Boundary terms in a cluster bound for the extended Hubbard model on the chain at n = 1

Spin-½ electrons move on an infinite one-dimensional lattice. The bonds are j–(j+1). Each site has two bonds.

  H = Σ_bonds [−t T_ij + V q_i q_j] + Σ_sites (U/2) q_i²,

with T_ij = Σ_σ (c†_iσ c_jσ + h.c.) and q_i = n_i − 1. Here t = 1, V = 0.5 and U = 10. There is n = 1 electron per site, and e is the ground-state energy per site.

Take 5 consecutive sites, numbered 1 to 5. Which equalities between the means of equivalent operators raise its lower bound on e most, starting from equal weights?

Bounds are rounded outwards (lower ones down, upper ones up). Gaps and percentages come from the printed numbers.

Averaging a ground state over the lattice's symmetries keeps its energy and gives equivalent terms equal means. So if a cluster operator h has the same total coefficient, for each type of term, as one cell of H, then e = ⟨h⟩, which is at least the lowest level λ of h over all sectors of particle number and Sᶻ. Particle–hole symmetry makes a chemical potential unnecessary. A cluster's means refer to the lowest state of h, or to a mixture if there are several. The cluster has the bonds 12 23 34 45. Equal weights give
  h = −0.25(T_12 + T_23 + T_34 + T_45) + (q_1² + q_2² + q_3² + q_4² + q_5²) + 0.125(q_1 q_2 + q_2 q_3 + q_3 q_4 + q_4 q_5),
and e ≥ −0.3653. The largest sector has 100 states. Some of the means that should agree are (uncertified)
  q_1² 0.050, q_2² 0.084, q_3² 0.073;
  T_12 0.780, T_23 0.592.

Upper bounds come from trial states. Uncorrelated sites, filled at random so as to minimize just the on-site terms, have energy 0. A Hartree–Fock state in a doubled cell (local spins up to 0.48, hardly any net spin) gives e ≤ −0.2080. Matrix-product states of bond dimension 16 and 40 give e ≤ −0.2794 and −0.2796. A gap is the distance from a lower bound to −0.2796, relative to the energy 0.2796 gained over the uncorrelated sites.

If operators F and G are equivalent in the lattice, a multiple of F − G may be added to h, and the best one forces ⟨F⟩ = ⟨G⟩. Below, operators are averaged over the permutations generated by (1 5)(2 4). We write S_i for the spin at i, Y_ij = Σ_σ (c†_iσ c_jσ + h.c.)(n_i,−σ − n_j,−σ)² and S_ij = ½ c†_i σ c_j + h.c. (σ being the Pauli matrices). For the five types of operator whose means disagree most, among simple ones on up to three orbitals, imposing just the most violated relation gives
  Y_12 − Y_23, with mean 0.205: e ≥ −0.3607;
  S_2·S_3 − S_1·S_2, with mean 0.195: e ≥ −0.3570;
  T_12 − T_23, with mean 0.188: e ≥ −0.3614;
  S_1·S_3 − S_2·S_4, with mean 0.083: e ≥ −0.3567;
  q_2² T_45 − q_1² T_34, with mean 0.035: e ≥ −0.3573.
Each step below makes such trials and keeps the best, reoptimizing all coefficients.
step | F | G | ⟨F⟩, ⟨G⟩ before | both after | lower bound | its rise as a share of the starting gap
1 | S_1·S_3 | S_2·S_4 | 0.194, 0.111 | 0.175 | −0.3567 | 10%
2 | q_1² S_2·S_3 | q_3² S_1·S_2 | −0.0002, −0.024 | −0.009 | −0.3156 | 48%
3 | Y_12 | Y_23 | 0.649, 0.504 | 0.566 | −0.3102 | 6.3%
4 | q_3² | q_1² | 0.068, 0.048 | 0.057 | −0.2935 | 19%
5 | q_2² | q_3² | 0.061, 0.057 | 0.058 | −0.2923 | 1.4%
6 | S_3·S_24 | S_2·S_13 | −0.071, −0.078 | −0.077 | −0.2921 | 0.2%

At step 2 the largest mismatch, 0.041 between q_3² and q_1², would have gained 0.0093, against 0.0411 for the one kept. Steps 1, 2, 3 and 6 bring in operators that h did not contain. Rounded to three decimals, the final certificate adds to h
  −0.004(S_1·S_3 − S_2·S_4) + 0.258(q_1² S_2·S_3 − q_3² S_1·S_2) + 0.161(Y_12 − Y_23) + 1.815(q_3² − q_1²) + 1.268(q_2² − q_3²) + 0.044(S_3·S_24 − S_2·S_13).
With 0, 1, 2, … electrons the lowest levels are about 5.50, 3.29, 1.28, −0.21, −0.292, −0.292, −0.292, −0.21, 1.28, 3.29, 5.50. The proved minimum gives e ≥ −0.2922. A separate certificate, not shown, has less rounded coefficients, and its own minimum over all particle numbers gives −0.2921.

Optimizing the weights of H's terms imposes 4 relations and gives −0.2927. Whole families, with P_ij = c†_i↑ c†_i↓ c_j↓ c_j↑ + h.c., X_ij = Σ_σ (c†_iσ c_jσ + h.c.)(n_i,−σ − ½) and R_kij = c†_k↑ c†_k↓ (c_i↓ c_j↑ + c_j↓ c_i↑) + h.c., add to that:
family | more relations | lower bound | share of that gap closed
+ q_k² S_i·S_j | 6 | −0.2918 | 6.9%
+ R_kij | 2 | −0.2922 | 3.8%
+ S_i·S_j | 2 | −0.2924 | 2.3%
+ X_ij | 2 | −0.2925 | 1.5%
+ q_k² T_ij | 4 | −0.2925 | 1.5%
+ q_k T_ij | 2 | −0.2925 | 1.5%
+ P_ij | 2 | −0.2926 | 0.8%
+ the families on up to two orbitals together | 10 | −0.2921 | 4.6%
+ the families on up to three orbitals together | 26 | −0.2913 | 11%
The single families' largest mismatches at the optimized weights are q_2² S_4·S_5 −0.025 against q_1² S_3·S_4 −0.028; R_124 −0.010 against R_235 −0.012; S_1·S_2 −0.428 against S_2·S_3 −0.431; X_13 0.019 against X_24 0.018; q_1² T_34 0.041 against q_2² T_45 0.038; q_2 T_35 0.011 against q_1 T_24 0.010; P_12 0.0279 against P_23 0.0277.
The families Y_ij, q_i q_j, q_i² q_j² and S_k·S_ij, with six relations in all, gain next to nothing alone and have no row. The last row took 0.9 s from a warm start, and the six chosen relations reach 99% of its gain over their starting point.

The gap 0.0117 of the best bound splits among the terms of H by the difference of their uncertified means:
term | coefficient per site | mean in the bound | in the best trial state | part of the gap
q_i² | 5 | 0.05761 | 0.05406 | −0.01775
T_ij | −1 | 0.56549 | 0.53687 | 0.02862
q_i q_j | 0.5 | −0.02764 | −0.02614 | 0.00075
These approximate parts add up to 0.01162.

Result: −0.2913 ≤ e ≤ −0.2796, a gap of 4.2%. The lower bound comes from adding the families on up to three orbitals together, by a separate certificate that is not shown. The best mean-field energy found, −0.2080, is too high by 0.0716 to 0.0833.